A Landau-level droplet of 20 bosons at L = 32 with Coulomb repulsion: bounds from smaller clusters

20 bosons in the plane are restricted to one Landau level, with orbitals of angular momentum 0, 1, 2, … and total angular momentum L = 32, which leaves 8,154 states. A pair of relative angular momentum m (even) has the energy V_m = (2m − 1)!!/(2m)!!, which is 1/r in the lowest level, scaled. Bound the least interaction energy E.

After allowing for any numerical error, bounds are rounded outwards (lower ones down, upper ones up), the certificate's constant down, and the first term of each S(x) up. Gaps come from the printed numbers.

The energy is Σ V_m n_m, where n_m ≥ 0 is the mean number of pairs with that m, so conditions on the n_m bound it from below. The m of the 190 pairs sum to 20/2 times the part of L that isn't in the centre of mass, so Σ m n_m ≤ 20·32/2 = 320, a mean m ≤ 32/19. The optimum, on the convex hull of V_m, is n₀ = 30 and n₂ = 160, with V₀ = 1 and V₂ = 3/8, so E ≥ 30·1 + 160·(3/8) → 90.00.

The guiding-centre structure factor at wave number √x is a mean square. Averaged over directions, that says S(x) = 10 exp(x/2) + Σ n_m L_m(x) ≥ 0, with Laguerre's L_m. With the first term rounded up, that optimum has S(1.5) ≈ 21.18 + 30·1.000 + 160·(−0.875) ≈ −88.8. Imposing it at 19 points up to x = 5 gives 108.89, at n₀ ≈ 66.09, n₂ ≈ 87.82 and n₄ ≈ 36.09 (rounded afterwards). The rounded certificate is V_m ≥ 0.787 − 0.113 m + 0.213 L_m(1.5) for m = 0, 2, …, 32, so E ≥ 190·0.787 − 0.113·320 − 0.213·21.18 ≥ 108.85. The unrounded certificate, which isn't printed, proves the stronger 108.89.

Clusters give another bound. Let e_k(M) be the least energy of k particles with angular momentum M. Any k of the 20 have the same energy per pair as the whole, and a mean internal M ≤ 32(k − 1)/19, so the lower convex hull of e_k over all M ≤ 32 bounds that energy. Only M near the mean are listed, but the hull also takes in the others, bounded by diagonalization or by the hull for k − 1.
k = 3, mean M ≤ 64/19: for M = 0 to 8, e₃ ≥ 3, 3, 2.0625, 1.5937, 1.5937, 1.5395, 0.9897, 0.9897, 0.9259. The one internal state at M = 3 has (3 V₀ + 9 V₂)/4. The hull rests on M = 3 and 6, so E ≥ (190/3)·[(50/57)·1.5937 + (7/57)·0.9897] ≥ 96.23.
k = 4, mean M ≤ 96/19: for M = 1 to 10, e₄ ≥ 5.9999, 4.7499, 4.1249, 3.4999, 3.4999, 2.9901, 2.8753, 2.4446, 2.4446, 2.3707. The hull rests on M = 4 and 8, so E ≥ (190/6)·[(14/19)·3.4999 + (5/19)·2.4446] ≥ 102.03.
k = 5, mean M ≤ 128/19: for M = 2 to 11, e₅ ≥ 8.4374, 7.6562, 6.8749, 6.0937, 6.0172, 5.738, 5.028, 4.8664, 4.5121, 4.5121. The hull rests on M = 5 and 8, so E ≥ (190/10)·[(8/19)·6.0937 + (11/19)·5.028] ≥ 104.05.
k = 6, mean M ≤ 160/19: for M = 4 to 13, e₆ ≥ 11.2499, 10.3124, 9.3749, 9.3749, 8.6885, 8.2104, 7.7166, 7.596, 7.0676, 7.0676. The hull rests on M = 6 and 10, so E ≥ (190/15)·[(15/38)·9.3749 + (23/38)·7.7166] ≥ 106.03.
k = 7, mean M ≤ 192/19: for M = 6 to 15, e₇ ≥ 14.4374, 13.3437, 13.3437, 12.7041, 11.9225, 11.4976, 10.9796, 10.8929, 10.2357, 9.9086. The hull rests on M = 10 and 12, so E ≥ (190/21)·[(18/19)·11.9225 + (1/19)·10.9796] ≥ 107.42.
k = 8, mean M ≤ 224/19: for M = 7 to 16, e₈ ≥ 19.2499, 17.9999, 17.9999, 17.2333, 16.4379, 15.8266, 15.4703, 14.7701, 14.5257, 13.9843. The hull rests on M = 8 and 12, so E ≥ (190/28)·[(1/19)·17.9999 + (18/19)·15.8266] ≥ 108.17.

From above, the best single configuration, in the orbitals 1¹⁷ 5³ (exponents are occupations), has n₀, n₂, …, n₁₄ ≈ 78.30, 84.35, 16.29, 9.91, 0.41, 0.74, 0, 0 and, from all its unrounded n_m, E ≤ 116.84. Diagonalization gives 70.62, 88.33, 22.04, 8.48, 0.53, 0.01, 0.0001, 1×10⁻⁶ and E ≤ 111.79.
bound | largest matrix | E ≥ | gap/111.79 | time
pairs | 1 | 90.00 | 19% | –
pairs and S(x) | 1 | 108.89 | 2.6% | 7 ms
k = 3 | 10 | 96.23 | 14% | 6 ms
k = 4 | 23 | 102.03 | 8.7% | 7 ms
k = 5 | 37 | 104.05 | 6.9% | 7 ms
k = 6 | 110 | 106.03 | 5.2% | 10 ms
k = 7 | 436 | 107.42 | 3.9% | 60 ms
k = 8 | 352 | 108.17 | 3.2% | 60 ms

For L = 29 to 34, the best of these methods, rerun at each L, put E in [112.28, 115.96], [111.15, 114.57], [110.02, 113.27], [108.89, 111.79], [107.76, 110.74], [106.62, 109.13].